Weighted Anderson clusters for a spin-(½, 1, 1) Heisenberg strip with three sites and one pentagon per cell

Each cell n ∈ ℤ has spins aₙ, bₙ and cₙ of lengths ½, 1 and 1 (ħ = 1), and

H = Σₙ [aₙ·cₙ + bₙ·aₙ₊₁ + aₙ·aₙ₊₁ + cₙ·bₙ₊₁].

Bound the ground-state energy per cell, e, by sharing each coupling among its copies in a finite cluster, equally and then optimally.

Gaps come from the printed, rounded bounds.

If the translates of K add up to H, then e is at least K's lowest level. All bounds are verified and rounded outwards. On the consecutive sites a₁, b₁, c₁, a₂, b₂ (written a₁…b₂), equal shares give

K = a₁·c₁ + b₁·a₂ + a₁·a₂ + c₁·b₂.

The sectors of K begin at −3.416 for total spin 0 (4 multiplets), −3.657 for 1 (9), −2.308 for 2 (8), −0.412 for 3 (4) and 2.25 for 4 (1). So e ≥ −3.657.

On a₁…a₃, equal shares give

K = (1/2) (a₁·c₁ + a₂·c₂ + b₁·a₂ + b₂·a₃ + a₁·a₂ + a₂·a₃) + c₁·b₂.

The lowest sectors of K begin at −3.026 for total spin ½ (30 multiplets), −3.273 for 3/2 (42), −3.124 for 5/2 (34) and −1.823 for 7/2 (18). So e ≥ −3.273.

The lowest multiplet has ⟨a₁·c₁⟩ = −0.84 and ⟨a₂·c₂⟩ = −0.74; ⟨b₁·a₂⟩ = −0.74 and ⟨b₂·a₃⟩ = −0.84. To first order, moving part of a positive coupling to a copy with a higher mean raises the level. Optimizing and rounding gives

K = 0.4 a₁·c₁ + 0.6 a₂·c₂ + 0.6 b₁·a₂ + 0.4 b₂·a₃ + 0.5 a₁·a₂ + 0.5 a₂·a₃ + c₁·b₂.

The lowest sectors of K begin at −2.961 for total spin ½, −3.259 for 3/2, −3.217 for 5/2 and −1.981 for 7/2. So e ≥ −3.259. This cluster's −3.258 in the table below uses the shares before rounding.

Matrix-product states of bond dimension χ give e ≤ −2.443 (χ = 2), −2.885 (χ = 4), −2.976 (χ = 8), −3.012 (χ = 16), −3.022 (χ = 32) and −3.025 (χ = 48). For 8 of the 15 clusters tried, picked by their results, the table has the lower bound with equal shares, that level's total spin, and the bound with optimized shares. A gap is the distance to −3.025 as a fraction of |e| ≈ 3.025.

cluster | spins | states | equal shares | total spin | gap | optimized | gap | time
a₁…b₂ | 5 | 108 | −3.657 | 1 | 21% | −3.657 | 21% | 0.01 s
a₁…c₂ | 6 | 324 | −3.550 | 2 | 17% | −3.546 | 17% | 0.03 s
a₁…a₃ | 7 | 648 | −3.273 | 3/2 | 8.2% | −3.258 | 7.7% | 0.02 s
a₁…b₃ | 8 | 1944 | −3.378 | ½ | 12% | −3.232 | 6.8% | 0.06 s
c₁…a₄ | 8 | 1944 | −3.378 | ½ | 12% | −3.232 | 6.8% | 0.07 s
b₁…c₃ | 8 | 2916 | −3.469 | 0 | 15% | −3.398 | 12% | 0.1 s
a₁…c₃ | 9 | 5832 | −3.293 | 3/2 | 8.9% | −3.173 | 4.9% | 0.4 s
a₁…a₄ | 10 | 11664 | −3.214 | 2 | 6.2% | −3.141 | 3.8% | 0.7 s

So −3.141 ≤ e ≤ −3.025. The lower bound comes from the row a₁…a₄, whose shares are listed below. The cluster b₁…c₃, which cuts a₁·c₁, a₁·a₂, c₀·b₁ on the left and b₃·a₄, a₃·a₄, c₃·b₄ on the right, leaves an optimized gap of 0.373, which is 1.8 times the 0.207 of a₁…b₃, which cuts b₀·a₁, a₀·a₁, c₀·b₁ on the left and a₃·c₃, b₃·a₄, a₃·a₄ on the right. On a₁…b₃ optimizing gains 0.146. With the rest kept equal, reweighting aₙ·cₙ alone recovers 76% of the unrounded gain; bₙ·aₙ₊₁ alone, 9%; aₙ·aₙ₊₁ alone, under 0.1%; cₙ·bₙ₊₁ alone, 74% (separate gains need not add up).

On a₁…a₄, the rounded shares below, listed from left to right, prove e ≥ −3.141. At the optimum, some state of the lowest level gives all copies of a term one mean. The means are uncertified.

term | copies' means at equal shares | new shares | common mean at the optimum | trial state
aₙ·cₙ | −0.69, −0.50, −0.81 | 0.23, 0.49, 0.28 | −0.677 | −0.648
bₙ·aₙ₊₁ | −0.81, −0.50, −0.69 | 0.28, 0.49, 0.23 | −0.677 | −0.648
aₙ·aₙ₊₁ | −0.25, 0.04, −0.25 | 0.23, 0.54, 0.23 | −0.104 | −0.078
cₙ·bₙ₊₁ | −1.73, −1.73 | 0.5, 0.5 | −1.683 | −1.652

With coupling J on cₙ·bₙ₊₁, the cluster a₁…a₃ has these rounded best shares. The upper bounds use χ ≤ 16.

J | equal-share bound | shares of aₙ·cₙ | bₙ·aₙ₊₁ | aₙ·aₙ₊₁ | e ≥ | e ≤
0.25 | −2.146 | 0.2, 0.8 | 0.8, 0.2 | 0.5, 0.5 | −2.015 | −1.846
0.5 | −2.499 | 0.25, 0.75 | 0.75, 0.25 | 0.5, 0.5 | −2.408 | −2.215
1.5 | −4.129 | 0.55, 0.45 | 0.45, 0.55 | 0.5, 0.5 | −4.126 | −3.856
2 | −5.072 | 0.75, 0.25 | 0.25, 0.75 | 0.5, 0.5 | −4.994 | −4.751